Proving the ground-state spin of a five-site cluster with seven bonds as a site energy varies

The five sites have one orbital each, and the seven bonds are 1–2–3–4–5, 2–4, 2–5 and 3–5. The Hamiltonian is H = −t Σ hᵢⱼ + U Σ nᵢ↑nᵢ↓ + V Σ (nᵢ − 1)(nⱼ − 1), where hᵢⱼ = Σσ (c†ᵢσ cⱼσ + h.c.) hops along a bond. Here t = −1, U = 4 and V = 2 on the bonds, so energies are in units of |t|.

Let H(λ) be this Hamiltonian with the energy of sites 3 and 4 raised by λ. E(S) is the finite model's lowest energy with four electrons and total spin S. Which spin is lowest at each point of 1 ≤ λ ≤ 3?

Lower bounds are rounded down, intervals where the spin is proved are rounded inwards, and those that contain a crossing outwards. Percentages come from the printed intervals.

Values on a grid prove nothing in between, but each E is a minimum of functions linear in λ, and so is concave. It therefore lies above the chord through any two lower bounds, between their points, and below the straight line ⟨H(λ)⟩ of any one trial state, whose slope is that state's occupation of the shifted sites. The lower bounds below come from verified Cholesky factorizations (the numbers of multiplets are 50 for S = 0 and 45 for S = 1; 0.1 s in all), and the lines from the lowest state at each point, rounded upwards.

λ | E(0) ≥ | line above E(0) | E(1) ≥ | line above E(1) | other spins ≥
1 | −3.0422 | −4.0061 + 0.9641λ | −3.3051 | −4.6645 + 1.3596λ | −1.6167
1.5 | −2.6107 | −3.773 + 0.775λ | −2.6407 | −4.5901 + 1.2997λ | −0.9293
1.55 | −2.5723 | −3.7498 + 0.7597λ | −2.5758 | −4.5817 + 1.2942λ | −0.8622
3 | −1.7243 | −3.0476 + 0.4412λ | −0.7963 | −4.3114 + 1.1718λ | 0.9794

The lines above E(1) from λ = 1 and 1.5 meet at λ ≈ 1.24207, at a height of −2.9758. The nearest rival chord, under E(0), is at −2.8333 there and clears both ends too, so S = 1 on that whole interval. Between λ = 1.55 and 3, the chord under E(0) minus the line −4.5817 + 1.2942λ above E(1) goes from 0.00339 to −1.0252, which gives S = 1 from 1.55 up to 1.5547. The points were chosen one at a time, each near the middle of a long stretch that was still open. Using every interval's chords and the lines from its two ends, they decide this much:

point added | proved | share of the range left open
1 and 3 | S = 1 on (1, 1.37); S = 0 on (1.86, 3) | 25%
1.5 | S = 1 on (1, 1.542); S = 0 on (1.567, 3) | 1.3%
1.55 | S = 1 on (1, 1.5547); S = 0 on (1.5576, 3) | 0.15%

The triplet and the singlet cross somewhere in 1.5547 ≤ λ ≤ 1.5576. At λ = 1.55 their lines' slopes are 1.2942 and 0.7597, so raising λ favours the singlet.